Magnetization steps of spins 1/2 on a ring of 7 linked tetrahedra

All 28 sites have spin s = 1/2. H = Σ J Sᵢ·Sⱼ over 49 bonds:
J = 4 on 2–3, 6–7, 10–11, 14–15, 18–19, 22–23, 26–27
J = 1 on 1–2, 1–3, 1–4, 1–28, 2–4, 3–4, 4–5, 5–6, 5–7, 5–8, 6–8, 7–8, 8–9, 9–10, 9–11, 9–12, 10–12, 11–12, 12–13, 13–14, 13–15, 13–16, 14–16, 15–16, 16–17, 17–18, 17–19, 17–20, 18–20, 19–20, 20–21, 21–22, 21–23, 21–24, 22–24, 23–24, 24–25, 25–26, 25–27, 25–28, 26–28, 27–28
Bound the lowest energy E(S) of each total spin. With M the total Sᶻ, which M are provably the ground state's in H − hM?

Bounds on E(S) are rounded outwards (lower ones down, upper ones up). Gaps, steps and percentages come from the printed numbers.

The polarized state has E(14) = 42×0.25 + 7×1 = 17.5. A magnon Σ uᵢS⁻ᵢ lowers this by ε if εuᵢ = Σⱼ J sⱼ(uᵢ − uⱼ). Here Σⱼ J sⱼ is 2 on {1,4,5,8,9,12,13,16,17,20,21,24,25,28} and 3 on {2,3,6,7,10,11,14,15,18,19,22,23,26,27}, which leads to ε(ε − 2)⁷(ε − 3)(ε − 5)⁷(ε⁶ − 9ε⁵ + (115/4)ε⁴ − (75/2)ε³ + (133/8)ε² − (21/8)ε + 7/64)² = 0. The largest ε is 5 (7-fold). Magnons are bosons whose hard cores and SᶻSᶻ repulsion (J > 0) only raise the energy, so E(14 − k) ≥ 17.5 − 5k, and ε is the saturation field. A mode with this ε has u = 1 on {2} and −1 on {3}, and 0 elsewhere. Others live on {6,7}, {10,11}, {14,15}, {18,19}, {22,23} and {26,27}. No bond joins these sets, so the bound is attained for k ≤ 7, and M jumps by at least 7 at h = 5.

For S = 7, split H − 2M into solvable pieces and their symmetry images, whose minima add up to a lower bound. S(A) sums the spins on the sites A, and a ⊗ b → c gives the sizes of two spins and of their sum. M′ is a piece's own M:
  S₁·S₂₈ − M′ is least at 1/2 ⊗ 1/2 → 0: −0.75 − 1×0 = −0.75; likewise S₄·S₅, S₈·S₉, S₁₂·S₁₃, S₁₆·S₁₇, S₂₀·S₂₁ and S₂₄·S₂₅
  3 S₂·S₃ − M′ is least at 1/2 ⊗ 1/2 → 0: 3×(−0.75) − 1×0 = −2.25; likewise S₆·S₇, S₁₀·S₁₁, S₁₄·S₁₅, S₁₈·S₁₉, S₂₂·S₂₃ and S₂₆·S₂₇
  0.5 S(1,2,3,4)² − M′ is least at spin 0: 0.5×0 − 1×0 = 0 [7 images]
Bonds in several pieces get their full J: 3 + 1 = 4 on 2–3 (and bonds equivalent by symmetry). The pieces' fields total 2×1 = 2 on every site. Subtract the squares' s(s+1) terms, 10.5. The sum is −7×0.75 − 7×2.25 − 10.5 = −31.5, so at M = S, E(S) ≥ −31.5 + 2S.

A moment bound minimizes ⟨H⟩ requiring only ⟨O†O⟩ ≥ 0 for spin polynomials O of a given degree, and that S² acts as S(S+1) in the moments used. From degree 2 it also uses two facts about a sector's lowest state: ⟨[H, Sᵢ·Sⱼ×Sₖ]⟩ = 0, and ⟨[O, [H, O]]⟩ ≥ 0 for O = Σ c Sᵢ·Sⱼ. At S = 7 the sizes are 21 (<0.1 s) and 1577 (9 s) moments. Certified bounds on E(S), with the pieces retuned for each S:
S | multiplets | magnons ≥ | pieces ≥ | degree 1 ≥ | degree 2 ≥ | trial ≤
13 | 27 | 12.500 | 12.500 | −8.751 | 12.499 | 12.500
12 | 350 | 7.500 | 7.500 | −12.001 | 7.468 | 7.500
11 | 2898 | 2.500 | 2.500 | −15.001 | 2.451 | 2.500
10 | 17,199 | −2.500 | −2.500 | −17.751 | −2.552 | −2.500
9 | 77,805 | −7.500 | −7.500 | −20.251 | −7.533 | −7.500
8 | 278,460 | −12.500 | −12.500 | −22.501 | −12.502 | −12.500
7 | 807,300 | −17.500 | −17.500 | −24.501 | −17.501 | −17.500
6 | 1,924,065 | −22.500 | −19.500 | −26.251 | −19.518 | −19.499
5 | 3,798,795 | −27.500 | −21.500 | −27.751 | −21.591 | −21.441
4 | 6,216,210 | −32.500 | −23.500 | −29.001 | −23.430 | −23.252
3 | 8,351,070 | −37.500 | −25.500 | −30.001 | −25.042 | −24.843
2 | 8,947,575 | −42.500 | −27.500 | −30.751 | −26.297 | −26.113
1 | 7,020,405 | −47.500 | −28.000 | −31.251 | −27.027 | −26.956
0 | 2,674,440 | −52.500 | −28.000 | −31.501 | −27.267 | −27.263

Relative to the spectrum's width, about 17.5 + 27.263 = 44.763, the worst gaps to the trial energies are 56% for magnons (at S = 0), 3.1% for pieces (at S = 2), 47% for degree 1 (at S = 13) and 0.44% for degree 2 (at S = 3).

M = S is lowest wherever its trial energy − hS is below the lower bound − hS′ of every other spin S′. That proves these steps below saturation:
  M = 0 between h = 0 and −27.027 + 27.263 = 0.236
  M = 1 between h = −26.956 + 27.267 = 0.311 and −26.297 + 26.956 = 0.659
  M = 2 between h = −26.113 + 27.027 = 0.914 and −25.042 + 26.113 = 1.071
  M = 7 between h = −17.5 + 19.5 = 2 and −12.5 + 17.5 = 5
The widest of these, at 1/2 of the full M, spans 60% of the saturation field. The table leaves M = 3, 4, 5 and 6 undecided.